Where are the electrons of Bk¹²⁺?

The berkelium ion Bk¹²⁺ has 85 electrons and a fixed nucleus, with H = Σᵢ(−½∇ᵢ² − 97/rᵢ) + W (continuum, nonrelativistic, atomic units), where W sums 1/rᵢⱼ over 3570 pairs. Let n count the electrons within R of the nucleus. Bound ⟨n⟩ in an exact ground state, of energy E, for R = 0.021, 0.07, 0.18, 0.5 and 1.5 bohr.

Bounds are rounded outwards (lower ones down, upper ones up). The gap and percentages come from the printed numbers.

The Hartree–Fock determinant [Xe] 4f¹⁴ 5d¹⁰ 5f⁵ 6s² ⁶H° gives E ≤ −29062. So for any number t, a lower bound L on H + tn gives, in the ground state, t⟨n⟩ ≥ L − E ≥ L + 29062. Smearing the 85 electrons to Gaussians of width s lowers their repulsion, and their difference from a screening charge (charges q shaped like exp(−r²/a²)) has a positive Coulomb energy. Dropping that square gives Onsager's inequality W ≥ Σᵢu(rᵢ) − D, with u(r) = maxₛ[Σq erf(r/√(a² + s²))/r − 1/(√(2π)s)] and D = ΣΣqq′/√(π(a² + a′²)). That leaves independent electrons, whose lowest levels we add up. At t = 0, (q, a) = (3.5, 0.021), (13.4, 0.074), (34.8, 0.22), (33, 0.63) gives D ≤ 10598.47 (the unrounded sum of self-energies near 233, 968, 2196, 690 and cross terms near 688, 622, 207, 2267, 787, 1942). At a few radii, with one term for each Gaussian and the smeared electron's self-energy last, adding the terms as rounded:

r | best s | u(r) | screened charge 97 − ru
0.01 | 0.011 | 157 + 201 + 178 + 59 − 36 = 559 | 91.4
0.03 | 0.016 | 104 + 190 + 177 + 59 − 25 = 505 | 81.9
0.1 | 0.035 | 35.0 + 122.7 + 165.1 + 58.5 − 11.4 = 369.9 | 60.0
0.3 | 0.082 | 11.7 + 44.7 + 107.8 + 54.5 − 4.9 = 213.8 | 32.9
1 | 0.30 | 3.50 + 13.40 + 34.79 + 31.59 − 1.33 = 81.95 | 15.1
3 | 1.2 | 1.17 + 4.46 + 11.59 + 10.98 − 0.33 = 27.87 | 13.4

Lower bounds on the filled levels of −½∇² − 97/r + u are 1s² −4160.63, 2s² −741.39, 2p⁶ −720.78, 3s² −197.78, 3p⁶ −187.17, 3d¹⁰ −166.86, 4s² −57.88, 4p⁶ −52.78, 4d¹⁰ −43.08, 4f¹⁴ −29.51, 5s² −18.74, 5p⁶ −16.62, 5d¹⁰ −12.79, 6s² −8.10, 5f⁵ −8.09, so E ≥ −18914.03 − 10598.47 ≥ −29513. That gap, 451 or 1.6% of the upper bound's size, gets divided by t, so t can't be small, while a large t distorts the atom.

The term tn is a barrier of radius R for t > 0, which bounds the count from below, and a well for t < 0, which bounds it from above. The screening is refitted each time. The table has the best t tried from a round series, and, if that gives information, a smaller and a larger one.

R | t | L | count
0.021 | 1000 | −27562 | ≥ 1.5
0.021 | 2000 | −25823 | ≥ 1.6
0.021 | 5000 | −22205 | ≥ 1.3
0.021 | −1000 | −31696 | ≤ 2.7
0.021 | −2000 | −34165 | ≤ 2.6
0.021 | −5000 | −44250 | ≤ 3.1
0.07 | 200 | −27591 | ≥ 7.3
0.07 | 500 | −25090 | ≥ 7.9
0.07 | 1000 | −22218 | ≥ 6.8
0.07 | −150 | −31095 | ≤ 13.6
0.07 | −300 | −32814 | ≤ 12.6
0.07 | −700 | −38199 | ≤ 13.1
0.18 | 70 | −27628 | ≥ 20.4
0.18 | 150 | −25699 | ≥ 22.4
0.18 | 300 | −23038 | ≥ 20.0
0.18 | −70 | −31595 | ≤ 36.2
0.18 | −150 | −34297 | ≤ 34.9
0.18 | −300 | −40254 | ≤ 37.4
0.5 | 20 | −28329 | ≥ 36.6
0.5 | 50 | −26740 | ≥ 46.4
0.5 | 100 | −24743 | ≥ 43.1
0.5 | −20 | −30755 | ≤ 84.7
0.5 | −50 | −32797 | ≤ 74.7
0.5 | −100 | −36737 | ≤ 76.8
1.5 | 20 | −27979 | ≥ 54.1
1.5 | 50 | −26120 | ≥ 58.8
1.5 | 100 | −23629 | ≥ 54.3
1.5 | −700 | −89008 | ≤ 85.7 (no information)

For the barrier of height 150 and radius 0.18, (q, a) = (2.8, 0.019), (9.9, 0.063), (36.2, 0.24), (35.8, 0.66) gives D ≤ 9175.16 and, per electron, the lower bounds 1s² −4066.48, 2s² −638.09, 2p⁶ −619.64, 3s² −144.95, 3p⁶ −128.38, 3d¹⁰ −93.94, 4s² −48.37, 4p⁶ −42.85, 4d¹⁰ −32.86, 4f¹⁴ −30.24, 5s² −16.77, 5p⁶ −14.70, 5d¹⁰ −11.23, 5f⁷ −8.16, so H + tn ≥ −16523.52 − 9175.16 ≥ −25699. Hence ⟨n⟩ ≥ (−25699 + 29062)/150 ≥ 22.4. Keeping the screening of t = 0 would give only 21.2.

For the well of depth 150 and radius 0.18, (q, a) = (3.3, 0.02), (11.2, 0.07), (36, 0.16), (34.1, 0.55) gives D ≤ 12442.61 and, per electron, the lower bounds 1s² −4253.45, 2s² −840.39, 2p⁶ −818.40, 3s² −275.35, 3p⁶ −270.41, 3d¹⁰ −260.20, 4s² −59.14, 4f¹⁴ −54.92, 4p⁶ −53.53, 4d¹⁰ −44.57, 5s² −18.17, 5p⁶ −16.07, 5d¹⁰ −12.75, 5f⁷ −9.43, so H + tn ≥ −21853.55 − 12442.61 ≥ −34297. Hence ⟨n⟩ ≤ (−34297 + 29062)/(−150) ≤ 34.9. Keeping the screening of t = 0 would give only 36.3.

Taking the best rows, and that the count lies between 0 and 85:

R | subshells with ⟨r⟩ < R | determinant's count | certified count | enclosed charge 97 − ⟨n⟩
0.021 | 1s | 2.0 | 1.6 to 2.6 | 94.4 to 95.4
0.07 | 1s 2s 2p | 10.0 | 7.9 to 12.6 | 84.4 to 89.1
0.18 | 1s 2s 2p 3s 3p 3d | 27.8 | 22.4 to 34.9 | 62.1 to 74.6
0.5 | 1s 2s 2p 3s 3p 3d 4s 4p 4d 4f | 60.0 | 46.4 to 74.7 | 22.3 to 50.6
1.5 | 1s 2s 2p 3s 3p 3d 4s 4p 4d 4f 5s 5p 5d 5f 6s | 83.9 | 58.8 to 85.0 | 12.0 to 38.2

The intervals span 50%, 47%, 45%, 47% and 31% of the determinant's counts. On average at most 26.2 electrons lie beyond 1.5 bohr.